Three-index conditions on a few orbitals: H₂CBH, (4e, 5o)

The model geometry is planar C2v, with these bond lengths in Å: B–C 1.39; B–H1 1.19; C–H2, C–H3 1.09. Angles: C–B–H1 180°, H2–C–B 122°. H is the Coulomb Hamiltonian of 4 electrons in the 5 natural orbitals of a ¹A₁ CASSCF/cc-pVDZ solution, with 5 inner orbitals (4 a₁, 1 b₂) kept full. This finite model is defined by its integrals in double precision, and its lower bounds say nothing about the continuum.

Orbitals (C2v labels; main atomic weights; outer means beyond the valence shells):
1 (a₁): σ(B–H1); H1 1s 47%, B 2p 28%
2 (b₁): π(B–C); C 2p 56%, B 2p 44%
3 (b₁): π*(B–C); B 2p 56%, C 2p 44%
4 (a₁): σ*(B–H1); H1 1s 50%, B 2s 32%
5 (b₂): partly outer

The determinant Φ with occupations |22000⟩ lies at −64.2265 hartree. E is H's lowest singlet eigenvalue, in millihartree (mEh) from there, and −E will be called the correlation energy. On which orbitals must T1 and T2′ be imposed to mend the DQG lower bound?

Energy bounds are rounded outwards (lower ones down, upper ones up). The gaps and percentages that follow come from the printed numbers.

⟨H⟩ is linear in the one- and two-electron density matrices (the moments), so its minimum under conditions that every state obeys is a lower bound, here certified in interval arithmetic. The minimizing moments are called the optimum. With annihilators a, occupations n = a†a and their total N, ⟨B†B⟩ ≥ 0 for any linear combination B of monomials aa (D), a†a† (Q) or a†a (G). For aaa (T1) or a†aa (T2), the three-electron terms cancel in ⟨B†B + BB†⟩ ≥ 0. T2′ is ⟨B†B + CC†⟩ ≥ 0, where C is of type a†aa and B adds single annihilators to it. The moments are spin-invariant, and obey the sum rules ⟨X(N − 4)⟩ = ⟨XS_z⟩ = 0 for X = 1 or a†a.

Full CI (18 ¹A₁ functions) gives a state Ψ with the leading weights |22000⟩ 0.950, |20200⟩ 0.036, |02020⟩ 0.0075, |02002⟩ 0.0044, |11110⟩ 0.0017, |00220⟩ 0.00031 and occupations 1.973, 1.926, 0.074, 0.017, 0.009. Ψ proves E ≤ −45.2189 and is numerically exact, so a lower bound's gap to that is its own slack. DQG gives E ≥ −47.056 in 0.09 s, a gap of 1.8371 mEh, or 4.1% of the correlation energy.

Restricted to k orbitals, T1 and T2′ are matrices with one row for each operator, or k(2k² − k + 1) spin-adapted rows. The DQG optimum, with (uncertified) occupations 1.972, 1.924, 0.076, 0.019, 0.010, violates them by over 10⁻⁵ on 5 of the 10 pairs, 10 of the 10 triples and 5 of the 5 quadruples of orbitals. An eigenvalue is the least value of a condition's mean square over B with coefficients of norm 1. Each line below adds the conditions on one of the most violated sets to DQG, or on all sets of a size at once, as separate matrices.
orbitals | rows | lowest eigenvalue | E ≥ | DQG gap closed
{2,3} | 14 | −0.00016 | −46.996 | 3.3%
{4,5} | 14 | −0.00016 | −47.051 | 0.3%
{2,3,4} | 48 | −0.0011 | −46.761 | 16%
{1,3,4} | 48 | −0.00090 | −46.986 | 3.8%
{1,2,3} | 48 | −0.00080 | −46.586 | 26%
{1,2,3,4} | 116 | −0.0054 | −45.2324 | 99.3%
{2,3,4,5} | 116 | −0.0011 | −46.750 | 17%
{1,3,4,5} | 116 | −0.00093 | −46.514 | 30%
{1,2,4,5} | 116 | −0.00087 | −46.658 | 22%
all pairs | 140 | – | −46.970 | 4.7%
all triples | 480 | – | −46.315 | 40%
all quadruples | 580 | – | −45.2269 | 99.6%

Now grow the best of those quadruples, 1 [σ(B–H1)], 2 [π(B–C)], 3 [π*(B–C)] and 4 [σ*(B–H1)], by adding each time the orbital that exposes the lowest eigenvalue. The DQG optimum violates T1 on the set. Take B₁ = a₄↑a₂↓a₂↑ and B₂ = a₃↑a₂↑a₁↓ (braces are anticommutators).
rounded mean of | Ψ | DQG
{B₁†, B₁} = n₂↑n₂↓n₄↑ + (1−n₂↑)(1−n₂↓)(1−n₄↑) = 1 − n₂↑ − n₂↓ − n₄↑ + n₂↑n₂↓ + n₂↑n₄↑ + n₂↓n₄↑ | 0.0432 | 0.0425
{B₂†, B₂} = n₁↓n₂↑n₃↑ + (1−n₁↓)(1−n₂↑)(1−n₃↑) | 0.0011 | 0.0004
{B₁†, B₂} = −[n₂↑ + (1−n₂↑)]a†₂↓a†₄↑a₃↑a₁↓ = −a†₂↓a†₄↑a₃↑a₁↓ | 0.0064 | 0.0079
In the last column the cross term's size exceeds the Cauchy–Schwarz limit √(0.0425×0.0004) = 0.0041. For B = B₁ − 4B₂, ⟨B†B + BB†⟩ = 0.0425 + 16×0.0004 − 8×0.0079 = −0.0143, against 0.0096 in Ψ.
The DQG optimum violates T2′ on the set. Take B₁ = a†₁↓a₄↓a₂↑ and B₂ = a†₁↓a₃↓a₁↑.
rounded mean of | Ψ | DQG
{B₁†, B₁} = (1−n₁↓)n₂↑n₄↓ + n₁↓(1−n₂↑)(1−n₄↓) = n₁↓ − n₁↓n₂↑ − n₁↓n₄↓ + n₂↑n₄↓ | 0.0431 | 0.0428
{B₂†, B₂} = n₁↑(1−n₁↓)n₃↓ + (1−n₁↑)n₁↓(1−n₃↓) | 0.0012 | 0.0000
{B₁†, B₂} = [(1−n₁↓) + n₁↓]a†₂↑a†₄↓a₃↓a₁↑ = a†₂↑a†₄↓a₃↓a₁↑ | −0.0064 | −0.0079
In the last column B₂ has a mean square of about zero, which by Cauchy–Schwarz leaves no room for such a cross term. For B = B₁ + 4B₂, ⟨B†B + BB†⟩ = 0.0428 + 16×0.0000 − 8×0.0079 = −0.0204, against 0.0111 in Ψ. With 116 rows on {1,2,3,4} (0.1 s), E ≥ −45.2324: 99.3% of the DQG gap is closed.

Orbital 5 [partly outer] comes last. The previous optimum violates T1 on the enlarged set. Take B₁ = a₅↑a₄↓a₄↑, B₂ = a₅↑a₃↓a₃↑ and B₃ = a₅↑a₁↓a₁↑.
rounded mean of | Ψ | optimum
{B₁†, B₁} = n₄↑n₄↓n₅↑ + (1−n₄↑)(1−n₄↓)(1−n₅↑) = 1 − n₄↑ − n₄↓ − n₅↑ + n₄↑n₄↓ + n₄↑n₅↑ + n₄↓n₅↑ | 0.98589 | 0.98589
{B₂†, B₂} = n₃↑n₃↓n₅↑ + (1−n₃↑)(1−n₃↓)(1−n₅↑) | 0.95776 | 0.95780
{B₃†, B₃} = n₁↑n₁↓n₅↑ + (1−n₁↑)(1−n₁↓)(1−n₅↑) | 0.00803 | 0.00798
{B₁†, B₂} = [n₅↑ + (1−n₅↑)]a†₄↑a†₄↓a₃↓a₃↑ = a†₄↑a†₄↓a₃↓a₃↑ | 0.00214 | 0.00216
{B₁†, B₃} = [n₅↑ + (1−n₅↑)]a†₄↑a†₄↓a₁↓a₁↑ = a†₄↑a†₄↓a₁↓a₁↑ | −0.08765 | −0.08769
{B₂†, B₃} = [n₅↑ + (1−n₅↑)]a†₃↑a†₃↓a₁↓a₁↑ = a†₃↑a†₃↓a₁↓a₁↑ | −0.01503 | −0.01504
For B = 5B₁ + B₂ + 55B₃, the last column gives ⟨B†B + BB†⟩ = 25×0.98589 + 0.95780 + 3025×0.00798 + 10×0.00216 − 550×0.08769 − 110×0.01504 = −0.11775, against 0.05636 in Ψ.
The previous optimum violates T2′ on the enlarged set. Take B₁ = a†₁↓a₅↑a₄↑, B₂ = a†₂↓a₅↑a₃↑ and B₃ = a†₄↓a₅↑a₁↑.
rounded mean of | Ψ | optimum
{B₁†, B₁} = (1−n₁↓)n₄↑n₅↑ + n₁↓(1−n₄↑)(1−n₅↑) = n₁↓ − n₁↓n₄↑ − n₁↓n₅↑ + n₄↑n₅↑ | 0.986201 | 0.986236
{B₂†, B₂} = (1−n₂↓)n₃↑n₅↑ + n₂↓(1−n₃↑)(1−n₅↑) | 0.958281 | 0.958304
{B₃†, B₃} = n₁↑(1−n₄↓)n₅↑ + (1−n₁↑)n₄↓(1−n₅↑) | 0.008340 | 0.008316
{B₁†, B₂} = −[n₅↑ + (1−n₅↑)]a†₂↓a†₄↑a₃↑a₁↓ = −a†₂↓a†₄↑a₃↑a₁↓ | 0.006406 | 0.006409
{B₁†, B₃} = −[n₅↑ + (1−n₅↑)]a†₄↑a†₄↓a₁↓a₁↑ = −a†₄↑a†₄↓a₁↓a₁↑ | 0.087654 | 0.087689
{B₂†, B₃} = −[n₅↑ + (1−n₅↑)]a†₃↑a†₄↓a₂↓a₁↑ = −a†₃↑a†₄↓a₂↓a₁↑ | 0.023101 | 0.023175
For B = 4B₁ + B₂ − 44B₃, the last column gives ⟨B†B + BB†⟩ = 16×0.986236 + 0.958304 + 1936×0.008316 + 8×0.006409 − 352×0.087689 − 88×0.023175 = −0.016800, against 0.047889 in Ψ. With 230 rows on {1,2,3,4,5} (0.2 s), E ≥ −45.2194: 99.97% of the DQG gap is closed, and 0.0005 mEh (0.0011% of the correlation energy) is left.

Leaving one orbital out loses part of the full gain, from DQG to T1 and T2′ on all orbitals:
orbital | occupation in Ψ | E ≥ | share of the full gain lost
1 [σ(B–H1)] | 1.973 | −46.750 | 83%
2 [π(B–C)] | 1.926 | −46.514 | 70%
3 [π*(B–C)] | 0.074 | −46.658 | 78%
4 [σ*(B–H1)] | 0.017 | −46.573 | 74%
5 [partly outer] | 0.009 | −45.2324 | 0.7%

So 4 of the 5 orbitals, with 50% of the rows, bring 99.3% of what all 5 gain.